The monomer–dimer gas on a three-dimensional net with coordination 4 and 5

The infinite net has sites A, B, C and D in each cell (r₁,r₂,r₃). The bonds are A–B, A–B(0,−1,0), A–C, A–D(0,0,−1), A–D(0,−1,−1), B–C(1,0,0), B–C(1,1,0), B–D, C–D and their translates, where a bare letter means cell 0. Dimers cover bonds, no two sharing a site, with activity z = 2. Bound the pressure p = lim (ln Z)/N per site.

Bounds are rounded outwards (lower ones down, upper ones up). Gaps and percentages come from the printed numbers.

By Heilmann–Lieb the matching polynomial's roots are real, with squares x ≤ 4(5 − 1) = 16. So p is the mean of g(x) = ½ ln(1 + 2x), whose derivatives alternate in sign. By Godsil, ⟨xᵏ⟩ counts closed walks of length 2k on the tree of self-avoiding paths.

From A or B, the paths of 1, 2, … steps number 5, 17, 59, 204, 702, and the closed walks of 2, 4, … steps 5, 5² + 2×4 + 3×3 = 42, 5³ + 2×5×17 + 2×4² + 3×3² + 59 = 413, then 4397 and 49140.
From C or D, the paths of 1, 2, … steps number 4, 15, 54, 182, 628, and the closed walks of 2, 4, … steps 4, 4² + 3×4 + 3 = 31, 4³ + 2×4×15 + 3×4² + 3² + 54 = 295, then 3096 and 34379.
With three rings of 4 bonds per cell, the mean first departs from that on the tree of all non-reversing paths at k = 4: 7505/2 − 8×3/4 = 7493/2.

For k = 0, 1, …, the moments mₖ = ⟨xᵏ⟩ begin 1, 9/2, 73/2, 354, 7493/2, 83519/2, 481757, 11392075/2. The means of (16 − x)xᵏ begin 23/2, 71/2, 230, 3835/2, 36369/2, 186395.

A Gauss, Radau or Lobatto rule replaces the spectrum by a few weighted nodes with the same moments up to order K, fixing none, one or both ends of x's range as nodes. The others are the roots of a polynomial that is orthogonal under the weight which vanishes at those ends. The rule integrates a Hermite interpolant of g, whose remainder has one sign, so rules with a node at 0 give lower bounds and the others upper bounds.
K = 1: Lobatto gives (23/32) g(0) + (9/32) g(16), so p ≥ 0.491.
   Gauss gives g(9/2), so p ≤ 1.152.
K = 2: Radau gives (65/146) g(0) + (81/146) g(73/9), so p ≥ 0.789.
   Radau gives (529/594) g(71/23) + (65/594) g(16) ≈ 0.8774 + 0.1913, so p ≤ 1.069.
K = 3: Lobatto gives 0.3763 g(0) + 0.5755 g(460/71) + 0.04822 g(16) ≈ 0 + 0.7585 + 0.0843, so p ≥ 0.842.
   Gauss, from the roots of 65x² − 759x + 1043, gives 0.6576 g(1.591) + 0.3424 g(10.09) ≈ 0.4704 + 0.5227, so p ≤ 0.994.
K = 4: Radau, from the roots of 1043x² − 15753x + 45725, gives 0.28225 g(0) + 0.48557 g(3.920) + 0.23218 g(11.18) ≈ 0 + 0.5291 + 0.3658, so p ≥ 0.894.
   Radau, from the roots of 5539x² − 55545x + 60685, gives 0.5892 g(1.248) + 0.3889 g(8.780) + 0.02188 g(16) ≈ 0.369 + 0.568 + 0.038, so p ≤ 0.975.
K = 5: Lobatto, from the roots of 60685x² − 818099x + 2022515, gives 0.2526 g(0) + 0.4594 g(3.261) + 0.2779 g(10.22) + 0.01012 g(16) ≈ 0 + 0.4635 + 0.4259 + 0.0177, so p ≥ 0.907.
   Gauss, from the roots of 6453x³ − 119998x² + 546036x − 361597, gives 0.4717 g(0.7953) + 0.36162 g(5.942) + 0.16664 g(11.86) ≈ 0.225 + 0.462 + 0.267, so p ≤ 0.954.
K = 6: Radau, from the roots of 361597x³ − 7971930x² + 49443352x − 74964953, gives 0.2060 g(0) + 0.3911 g(2.248) + 0.2781 g(7.499) + 0.1248 g(12.30) ≈ 0 + 0.333 + 0.386 + 0.202, so p ≥ 0.921.
   Radau, from the roots of 4086979x³ − 69373670x² + 279378728x − 156415911, gives 0.4325 g(0.6656) + 0.3568 g(5.156) + 0.2060 g(11.15) + 0.004687 g(16) ≈ 0.1830 + 0.4328 + 0.3243 + 0.0082, so p ≤ 0.949.

Gaps are relative to the last row's midpoint, p ≈ 0.934, and some odd K are skipped.
K | p ≥ | p ≤ | gap/p
6 | 0.921 | 0.949 | 3.0%
7 | 0.924 | 0.942 | 1.9%
8 | 0.929 | 0.940 | 1.2%
10 | 0.9322 | 0.9361 | 0.42%
12 | 0.9333 | 0.9349 | 0.17%
14 | 0.93374 | 0.93437 | 0.067%
These rules and 14 exact moments took 4 s. The Mayer series begins 9/2 − 73/2 + 472 − 7493 ≈ −7053, with growing terms. At K = 8, knowing only x ≤ 32 gives p ≤ 0.941, and having no ceiling p ≤ 0.942, which multiply the gap by 1.1 and 1.2.

The covered share of the sites is ρ = ⟨zx/(1 + zx)⟩. Its derivatives in x alternate too, and the rules without the top node are Padé approximants. These are the first few.
ρ ≤ 9z/(2 + 9z) = 0.9000
ρ ≥ 81z/(18 + 146z) ≥ 0.5225
ρ ≤ (585z + 2086z²)/(130 + 1518z + 2086z²) ≤ 0.8266
ρ ≥ (9387z + 65638z²)/(2086 + 31506z + 91450z²) ≥ 0.6528
ρ ≤ (58077z + 608913z² + 723194z³)/(12906 + 239996z + 1092072z² + 723194z³) ≤ 0.7831
K = 14 gives 0.7358 ≤ ρ ≤ 0.7395. The Bethe approximation, which ignores rings, gives p ≈ 0.93294, and that lies 0.086% of p below the lower bound.